The best constant in an uncertainty relation for ⟨x⟩

For a particle on the half-line x > 0, with ψ(0) = 0, and ħ = 1, let K be the infimum of ⟨p²⟩⟨x⟩². Enclose K, and compare it with Heisenberg's 9/4 for ⟨p²⟩⟨x²⟩.

Bounds are rounded outwards (lower ones down, upper ones up). Gaps and percentages come from the rounded numbers as printed.

Dilating a state turns ⟨p²⟩ + ⟨x⟩ into ⟨p²⟩/s² + s⟨x⟩. Minimizing over dilations shows that for H = p² + V, with V = x, the lowest energy E₀ satisfies K = (4/27)E₀³. Writing ψ = xf(x) makes f a radial function in 3 dimensions, with ∇²f = f″ + 2f′/x and weight x².

For real W(x), integrating ‖f′ + Wf‖² by parts gives H = A†A + U, with A = d/dx + W and U = V + div W − W², where div W = W′ + 2W/x (it is enough to treat f that vanish near x = 0). As A†A ≥ 0, E₀ ≥ inf U, and a number lies under U if the difference can be written with no negative term.

With W = a, U = x − a² + 2a/x, and inf U is largest near a = 0.794. For W = 2/3,
  div W = 4/(3x) and W² = 4/9
  U = x − 4/9 + 4/(3x)
  x(U − 11/6) = x² − 41x/18 + 4/3 = (x − 41/36)² + 47/1296 ≥ 0
so E₀ ≥ 11/6 > 1.833. Hence K ≥ (4/27)(11/6)³ = 1331/1458 > 0.912.

Upper bound. The mean energy of any trial state is at least E₀. The state f = e^(−a²x²/2) has ⟨xⁿ⁺²⟩/⟨xⁿ⟩ = (n + 3)/(2a²) and ⟨x⟩ = 2/(√π·a), and kinetic energy 3a²/2. So ⟨H⟩ = 3a²/2 + 2/(√π·a), which has a minimum near a = 0.722, and a = 3/4 gives E₀ ≤ 27/32 + 8/(3√π) < 2.349. The same formula turns that into K ≤ (4/27)(2.349)³ < 1.921.

So 0.912 ≤ K ≤ 1.921, a gap of 53% of K itself. Numerically (uncertified) K ≈ 1.8936. On the same scale the lower bound misses it by 52%, and the upper by 1.4%. The relation with Heisenberg's constant 9/4 is therefore false.